A parabolic quantum dot with Dresselhaus coupling in a magnetic field

An electron in the continuum plane has H = ½π² + ½r² + (1/3)(σ_xπ_x − σ_yπ_y) − 0.25σ_z, with π = p + 0.75(−y, x) for a field B = 1.5, Pauli matrices σ and ħ = m = e = 1. Enclose E, the lowest level with J = L_z − σ_z/2 = −1/2.

Bounds, including intermediate ones, are rounded outwards (lower ones down, upper ones up). Relative gaps and percentages come from the printed numbers.

The Fock–Darwin frequencies are Ω = √(1 + 0.5625) = 1.25 and Ω ± B/2 = 2 and 0.5. With n₊ and n₋ circular quanta, L_z = n₊ − n₋ and the energy is 1.25 + 2n₊ + ½n₋ − 0.25σ_z. The coupling raises n₊ while turning ↓ to ↑, with the squared element (1/3·2)²(n₊ + 1)/1.25 = (16/45)(n₊ + 1), and raises n₋ while turning ↑ to ↓, with (1/45)(n₋ + 1). The sector is a chain with energies aᵢ and bonds bᵢ from i to i + 1:
i | n₊, n₋, spin | aᵢ | bᵢ²
0 | 0, 0, ↑ | 1 | 1/45
1 | 0, 1, ↓ | 2 | 16/45
2 | 1, 1, ↑ | 3.5 | 2/45
3 | 1, 2, ↓ | 4.5 | 32/45
4 | 2, 2, ↑ | 6 | 1/15
5 | 2, 3, ↓ | 7 | 16/15
6 | 3, 3, ↑ | 8.5 | 4/45

Read as a gauge field, the coupling costs 1/9, and the diamagnetic inequality gives H ≥ 1 − 1/9 − 0.25 = 23/36. Completing a square on each mode instead leaves 1.25 + 0.25 − 8/45 for ↓ and 1.25 − 0.25 − 2/45 for ↑, so H ≥ 43/45.

Cutting the chain gives upper bounds. For lower bounds, Cauchy–Schwarz trades each bond b of the tail for shifts −w and −b²/w of its two sites. If the tail then stays above ε, there are at most as many levels below ε as negative pivots dᵢ = aᵢ − ε − bᵢ²/dᵢ₊₁.

Keep 3 sites, with w alternating between 0.014 and 0.15 from b₂ on. Site 3 becomes 4.5 − 0.15 − (2/45)/0.014 ≥ 1.175396, and site 4 becomes 6 − 0.014 − (32/45)/0.15 ≥ 1.245259. Every two sites these rise by 0.91 and 0.13. At ε = 0.974849:
  d₂ = 2.525151 − 0.014 ≈ 2.511151
  d₁ = 1.025151 − (16/45)/2.511151 ≈ 0.8835603
  d₀ = 0.025151 − (1/45)/0.8835603 ≈ 0.00000023
With no negative pivots, E ≥ 0.974849. The plain cut at ε = 0.974871 has
  d₂ = 2.525129
  d₁ = 1.025129 − (16/45)/2.525129 ≈ 0.8843221
  d₀ = 0.025129 − (1/45)/0.8843221 ≈ −0.00000010
With one negative pivot, E ≤ 0.974871.

Keep 5 sites, with w alternating between 0.012 and 0.15 from b₄ on. Site 5 becomes 7 − 0.15 − (1/15)/0.012 ≥ 1.2944444444, and site 6 becomes 8.5 − 0.012 − (16/15)/0.15 ≥ 1.3768888888. Every two sites these rise by 0.65 and 0.13. At ε = 0.9748505687:
  d₄ = 5.0251494313 − 0.012 ≈ 5.0131494
  d₃ = 3.5251494313 − (32/45)/5.0131494 ≈ 3.38330026
  d₂ = 2.5251494313 − (2/45)/3.38330026 ≈ 2.5120130139
  d₁ = 1.0251494313 − (16/45)/2.5120130139 ≈ 0.88360734788
  d₀ = 0.0251494313 − (1/45)/0.88360734788 ≈ 0.000000000079
With no negative pivots, E ≥ 0.9748505687. The plain cut at ε = 0.9748505709 has
  d₄ = 5.0251494291
  d₃ = 3.5251494291 − (32/45)/5.02514943 ≈ 3.383638988
  d₂ = 2.5251494291 − (2/45)/3.383638988 ≈ 2.5120143267
  d₁ = 1.0251494291 − (16/45)/2.5120143267 ≈ 0.88360741966
  d₀ = 0.0251494291 − (1/45)/0.88360741966 ≈ −0.000000000078
With one negative pivot, E ≤ 0.9748505709.

In exact arithmetic, with gaps relative to the oscillator energy 1.25:
sites | first w | lower | upper | relative gap | seconds
1 | 0.026 | 0.973 | 1.001 | 0.022 | 0.03
2 | 0.15 | 0.9746 | 0.9783 | 0.0030 | 0.04
3 | 0.014 | 0.974849 | 0.974871 | 1.8e-5 | 0.04
4 | 0.15 | 0.97485051 | 0.97485140 | 7.1e-7 | 0.04
5 | 0.012 | 0.9748505687 | 0.9748505709 | 1.8e-9 | 0.04

The eigenstate's weights on sites 0 to 4 are about 0.9708, 0.0276, 0.0015, 6.0e-6 and 1.7e-7 (uncertified). They give ⟨σ_z⟩ ≈ 0.945. Second-order perturbation theory from site 0 gives 1 − (1/45)/1 ≈ 0.97778, which is above the best upper bound by 0.23% of 1.25.

The lowest level at six values of J:
J | without the coupling | lower | upper
3/2 | 3.5 | 3.12003 | 3.12004
1/2 | 1.5 | 1.29089 | 1.29090
−1/2 | 1 | 0.97485 | 0.97486
−3/2 | 1.5 | 1.45107 | 1.45108
−5/2 | 2 | 1.92845 | 1.92846
−7/2 | 2.5 | 2.40685 | 2.40686
Of these, J = −1/2 is the lowest. Any other J has n₊ ≥ 2 or n₋ ≥ 4, so its quanta carry at least 2. Completing squares with a share 0.25 of that energy absorbs the coupling, and leaves at least 1.25 + 0.75·2 + min(0.25 − (8/45)/0.25, −0.25 − (2/45)/0.25) ≥ 2.288, so J = −1/2 is the ground state.